Bounds on He₄⁶⁺ (tall pyramid, R = 1.25 bohr) carried over from other molecules

Two electrons move in the continuum around fixed nuclei: He(2), He(3) and He(4) form an equilateral triangle of side R, and He(1) is 3R/2 from each of them, where R = 1.25. In atomic units Ĥ = h₁ + h₂ + 1/r₁₂, with h = −∇²/2 − 2/r_He(1) − 2/r_He(2) − 2/r_He(3) − 2/r_He(4). Energies omit the nuclear repulsion, 3·4/1.25 + 3·4/1.875 = 16. The point group is C3v, with He(1) at (0, 0, 1.30), He(2) at (0.72, 0, −0.43), He(3) at (−0.36, 0.63, −0.43) and He(4) at (−0.36, −0.63, −0.43). How well do certified results for other charges and sizes bound the energy E of its lowest singlet and triplet, with no new integral?

Bounds are rounded outwards (lower ones down, upper ones up), with L/κ and its weighted sum rounded down and the cost of missing charge up. Percentages come from the printed numbers.

Let another molecule have the certified lower bound L, and fit on some of these centres when enlarged κ times. Scaling gives κT − ΣZ/r + 1/r₁₂ ≥ L/κ with its charges Z, where T is the kinetic energy. Averaging over equivalent placings shares those charges out. From a library of solved molecules of comparable charge and size, a linear program picks some, with weights w that use no more repulsion than Ĥ has (Σw ≤ 1), and leave a share t = 1 − Σwκ ≥ 0 of T. If charges totalling z are missing once w is rounded down, they and tT are bounded like a hydrogenic atom, which costs z²/t for singlets and 5z²/(8t) for triplets. Then E is at least Σ wL/κ less that cost. Each row names a molecule, its charges and the centres that it is put on, and κ is the first two centres' distance here over that in the molecule (rounded up if irrational).

singlets of diatomics | L | κ | Z at He(1) | Z at He(2) | L/κ | w
B₂⁸⁺ (5, 5) on He(2), He(3) | −34.558 | 1.25/1 = 1.25 | 0 | 10/3 | −27.647 | 0.4
C₂¹⁰⁺ (6, 6) on He(1), He(2) | −44.857 | 1.875/1.25 = 1.5 | 6 | 2 | −29.905 | 1/3
weighted sum |  | 1 | 2 | 2 | −21.0272 | 11/15

No charge is missing, so E ≥ −21.0272.

singlets of up to three centres | L | κ | Z at He(1) | Z at He(2) | L/κ | w
Li₂⁴⁺ (3, 3) on He(1), He(2) | −11.539 | 1.875/2 = 0.9375 | 3 | 1 | −12.309 | 2/33
B₂⁸⁺ (5, 5) on He(1), He(2) | −32.327 | 1.875/1.25 = 1.5 | 5 | 5/3 | −21.552 | 4/11
He₃⁴⁺ (2, 2, 2) on He(2), He(3), He(4) | −8.049 | 1.25/2 = 0.625 | 0 | 2 | −12.879 | 13/33
Li₃⁷⁺ (3, 3, 3) on He(2), He(3), He(4) | −17.318 | 1.25/1.5 = 5/6 | 0 | 3 | −20.782 | 2/11
weighted sum |  | 1 | 2 | 2 | −17.4352 | 1

No charge is missing, so E ≥ −17.4352.

singlets of up to four centres | L | κ | Z at He(1) | Z at He(2) | L/κ | w
NC¹¹⁺ (7, 6) on He(1), He(2) | −56.939 | 1.875/1 = 1.875 | 7 | 2 | −30.368 | 0.112
Be₃¹⁰⁺ (4, 4, 4) on He(2), He(3), He(4) | −29.317 | 1.25/1.25 = 1 | 0 | 4 | −29.317 | 0.295
HeH₃³⁺ (2, 1, 1, 1) on He(1), He(2), He(3), He(4) | −6.026 | 1.875/2.25 = 5/6 | 2 | 1 | −7.232 | 0.563
LiH₃⁴⁺ (3, 1, 1, 1) on He(1), He(2), He(3), He(4) | −9.987 | 1.875/2.25 = 5/6 | 3 | 1 | −11.985 | 0.028
weighted sum |  | 0.9975 | 1.994 | 1.995 | −16.4570 | 0.998

With z = 0.006 + 3·0.005 and t = 0.0025, E ≥ −16.4570 − 0.1764 = −16.6334. From above, the library's best singlet trial function for this shape, that of He₃H⁵⁺ (1, 2, 2, 2) on He(1), He(2), He(3), He(4), with κ = 1, has T ≤ 3.938, 1/r₁₂ ≤ 1.028 and Σ1/r ≥ 1.142 at He(1) and 2.629 at He(2)/He(3)/He(4), so E ≤ 3.938 + (1.028 − 2·1.142 − 6·2.629) ≤ −13.092.

triplets of diatomics | L | κ | Z at He(1) | Z at He(2) | L/κ | w
LiHe³⁺ (3, 2) on He(2), He(1) | −7.841 | 1.875/3 = 0.625 | 2 | 1 | −12.546 | 8/17
B₂⁸⁺ (5, 5) on He(2), He(3) | −34.001 | 1.25/1 = 1.25 | 0 | 10/3 | −27.201 | 6/17
C₂¹⁰⁺ (6, 6) on He(1), He(2) | −44.837 | 1.875/1.25 = 1.5 | 6 | 2 | −29.892 | 3/17
weighted sum |  | 1 | 2 | 2 | −20.7795 | 1

No charge is missing, so E ≥ −20.7795.

triplets of up to three centres | L | κ | Z at He(1) | Z at He(2) | L/κ | w
CBe⁸⁺ (6, 4) on He(1), He(2) | −33.279 | 1.875/1.25 = 1.5 | 6 | 4/3 | −22.186 | 2/13
NC¹¹⁺ (7, 6) on He(1), He(2) | −54.574 | 1.875/1 = 1.875 | 7 | 2 | −29.107 | 2/13
He₃⁴⁺ (2, 2, 2) on He(2), He(3), He(4) | −7.643 | 1.25/2 = 0.625 | 0 | 2 | −12.229 | 25/39
Be₃¹⁰⁺ (4, 4, 4) on He(2), He(3), He(4) | −35.182 | 1.25/0.8 = 1.5625 | 0 | 4 | −22.517 | 2/39
weighted sum |  | 1 | 2 | 2 | −16.8851 | 1

No charge is missing, so E ≥ −16.8851.

triplets of up to four centres | L | κ | Z at He(1) | Z at He(2) | L/κ | w
NC¹¹⁺ (7, 6) on He(1), He(2) | −54.574 | 1.875/1 = 1.875 | 7 | 2 | −29.107 | 0.072
Be₃¹⁰⁺ (4, 4, 4) on He(2), He(3), He(4) | −28.469 | 1.25/1.25 = 1 | 0 | 4 | −28.469 | 0.189
He₃H⁵⁺ (1, 2, 2, 2) on He(1), He(2), He(3), He(4) | −10.582 | 1.875/1.875 = 1 | 1 | 2 | −10.582 | 0.36
LiH₃⁴⁺ (3, 1, 1, 1) on He(1), He(2), He(3), He(4) | −8.807 | 1.875/2.25 = 5/6 | 3 | 1 | −10.569 | 0.378
weighted sum |  | 0.999 | 1.998 | 1.998 | −15.2810 | 0.999

With z = 0.002 + 3·0.002 and t = 0.001, E ≥ −15.2810 − 0.0400 = −15.3210. From above, the library's best triplet trial function for this shape, that of He₃H⁵⁺ (1, 2, 2, 2) on He(1), He(2), He(3), He(4), with κ = 1, has T ≤ 5.257, 1/r₁₂ ≤ 0.742 and Σ1/r ≥ 1.097 at He(1) and 2.580 at He(2)/He(3)/He(4), so E ≤ 5.257 + (0.742 − 2·1.097 − 6·2.580) ≤ −11.675.

Solving this system directly shows the losses. In brackets is each bound's distance from the direct upper bound, relative to the ionization energy (the ion's ground energy, from a separate trial function, less this level's upper bound: −7.112 + 13.133 = 6.021 for ¹A₁, −7.112 + 11.745 = 4.633 for ³A₁):

spin | direct enclosure | direct, without electron repulsion | carried lower bounds | carried upper bound
singlet | [−13.133701, −13.133668] | −14.232 (18%) | −21.0272 (131%), −17.4352 (71%), −16.6334 (58%) | −13.092 (0.69%)
triplet | [−11.745776, −11.745634] | −12.469 (16%) | −20.7795 (195%), −16.8851 (111%), −15.3210 (77%) | −11.675 (1.5%)